Weighted cluster bounds for the Hubbard model on the simple cubic lattice at n = 1

Spin-½ electrons move on an infinite three-dimensional lattice. The bond vectors, in the lattice basis, are (1,0,0), (0,1,0), (0,0,1). Each site has six bonds.

  H = −Σ_bonds t T_ij + Σ_sites (U/2) q_i²,

with T_ij = Σ_σ (c†_iσ c_jσ + h.c.) and q_i = n_i − 1. Here t = 1 and U = 6. There is n = 1 electron per site, and e is the ground-state energy per site. How well do clusters of 2 to 8 sites, and stars, bound e from below?

Bounds are rounded outwards (lower ones down, upper ones up), and levels are rounded down unless marked “about”; a tiny safety margin can shift even round values. Gaps and percentages come from the printed numbers.

Single bonds. Sharing each site's terms equally among its bonds writes H as a sum of two-site operators h.
  3 per cell: h = −T_12 + 0.5(q_1² + q_2²). Its covalent and even ionic singlets form [[0, −2], [−2, 1]]. With N = 0 to 4 electrons the lowest levels are 1, −0.5, 0.5 − 0.5√17 ≥ −1.5616, −0.5 and 1.
The minima add, so e ≥ 3 × (−1.5616) = −4.6848.

Stars. Give each site its own terms and half of each of its bonds. Its neighbours then enter through a single orbital 2, with hopping ½√(Σt²).
  Σt² = 6 × 1², so h = −√1.5 T_12 + 3 q_1², with lowest levels 3, 1.5 − 0.5√15 ≥ −0.4365, 1.5 − 0.5√33 ≥ −1.3723, 1.5 − 0.5√15 ≥ −0.4365 and 3 for N = 0 to 4.
So e ≥ −1.3723.

Upper bounds come from trial states. Uncorrelated sites, filled at random so as to minimize just the on-site terms, have energy 0. A Hartree–Fock state in a doubled cell (local spins up to 0.38, hardly any net spin) gives e ≤ −0.8375. Separate rods holding 2/3 of the bonds, in matrix-product states of bond dimension 50, give e ≤ −0.6323. A gap is the distance from a lower bound to −0.8375, relative to the energy 0.8375 gained over the uncorrelated sites.

Anderson's clusters. Averaging a ground state over the lattice's symmetries keeps its energy and gives equivalent terms equal means. So if a cluster operator h has the same total coefficient, for each type of term, as one cell of H, then e = ⟨h⟩, which is at least the lowest level λ of h over all sectors of particle number and Sᶻ. Particle–hole symmetry makes a chemical potential unnecessary. A cluster's means refer to the lowest state of h, or to a mixture if there are several. The table gives the lower bound on e when each total is shared equally, and when the shares are optimized. Sites are named by position, so 100 is the site at (1,0,0).
row | sites | shape | bonds | largest sector | equal weights | optimized | gap | seconds
(a) | 000 001 010 | path | 2 | 9 | −3.1538 | −3.0001 | 258% | <0.1
(b) | 000 001 010 011 | 4-ring | 4 | 36 | −2.1214 | −2.1214 | 153% | <0.1
(c) | 000 001 010 100 | star | 3 | 36 | −2.5805 | −2.2750 | 172% | <0.1
(d) | 000 001 010 011 100 | 4-ring, one dangling site | 5 | 100 | −2.2488 | −1.9954 | 138% | 0.1
(e) | 001 010 011 012 021 | star | 4 | 100 | −2.2619 | −1.8542 | 121% | <0.1
(f) | 000 001 010 011 100 101 | two 4-rings | 7 | 400 | −2.0746 | −1.9201 | 129% | 0.2
(g) | 001 010 011 012 021 111 | star | 5 | 400 | −2.0507 | −1.5741 | 88% | 0.2
(h) | 000 001 010 011 100 101 110 | three 4-rings | 9 | 1225 | −1.9290 | −1.8090 | 116% | 0.6
(i) | 011 101 110 111 112 121 211 | star | 6 | 1225 | −1.8964 | −1.3723 | 64% | 0.7
(j) | 000 001 010 011 100 101 110 111 | six 4-rings | 12 | 4900 | −1.7719 | −1.7719 | 112% | 1
(k) | 011 012 101 110 111 112 121 211 | 4-ring, four dangling sites | 8 | 4900 | −1.9437 | −1.3723 | 64% | 6
With equal weights (d), (e) and (k) each lose to some smaller cluster. Optimized, (g) with 6 sites beats every equal-weight row. At equal size, optimized (e) beats (d), (g) beats (f), (i) beats (h) and (k) beats (j) despite having fewer bonds.

Number the sites as listed, from 1. Row (a) has bonds 12 13. Its optimized weights round to
  h = −3(T_12 + T_13)/2 + 3 q_1².
With 0, 1, 2, … electrons the lowest levels are about 3.00, −1.10, −3.000, −3.000, −3.000, −1.10, 3.00. The proved minimum gives e ≥ −3.0001.

Row (e) has bonds 13 23 34 35. Its optimized weights round to
  h = −3(T_13 + T_23 + T_34 + T_35)/4 + 3 q_3².
The levels are about 3.00, −0.62, −1.854, −1.854, −1.854, −1.854, −1.854, −1.854, −1.854, −0.62, 3.00. The proved minimum gives e ≥ −1.8542.

Row (g) has bonds 13 23 34 35 36. Its optimized weights round to
  h = −3(T_13 + T_23 + T_34 + T_35 + T_36)/5 + 3 q_3².
The levels are about 3.00, −0.51, −1.574, −1.574, −1.574, −1.574, −1.574, −1.574, −1.574, −1.574, −1.574, −0.51, 3.00. The proved minimum gives e ≥ −1.5741.

Row (i) has bonds 14 24 34 45 46 47. In its certificate, h is the sum over rows of the coefficient times the average of the operators.
operators | equal share | mean at equal shares (uncertified) | optimized coefficient, rounded
q_i², total 3:
  q_1², q_2², q_3², q_5², q_6², q_7² | 6/7 | 0.12 | 0
  q_4² | 1/7 | 0.43 | 3
The terms that leave no choice add −3(T_14 + T_24 + T_34 + T_45 + T_46 + T_47)/6.
The levels are about 3.00, −0.44, −1.372, −1.372, −1.372, −1.372, −1.372, −1.372, −1.372, −1.372, −1.372, −1.372, −1.372, −0.44, 3.00. The proved minimum gives e ≥ −1.3723. Equal weights let ⟨q_4²⟩ exceed ⟨q_1²⟩ by 0.31, and the optimum brings both to about 0.24.

Reweighting (i) gains 0.5241, or 49% of its gap at equal weights.

The gap 0.5348 of (i) splits among the terms of H by the difference of their uncertified means:
term | coefficient per site | mean in the bound | in the best trial state | part of the gap
T_ij | −3 | 0.6963 | 0.4850 | 0.634
q_i² | 3 | 0.2389 | 0.2059 | −0.099

Result: −1.3723 ≤ e ≤ −0.8375, a gap of 64%. The lower bound comes from the stars, as worked above.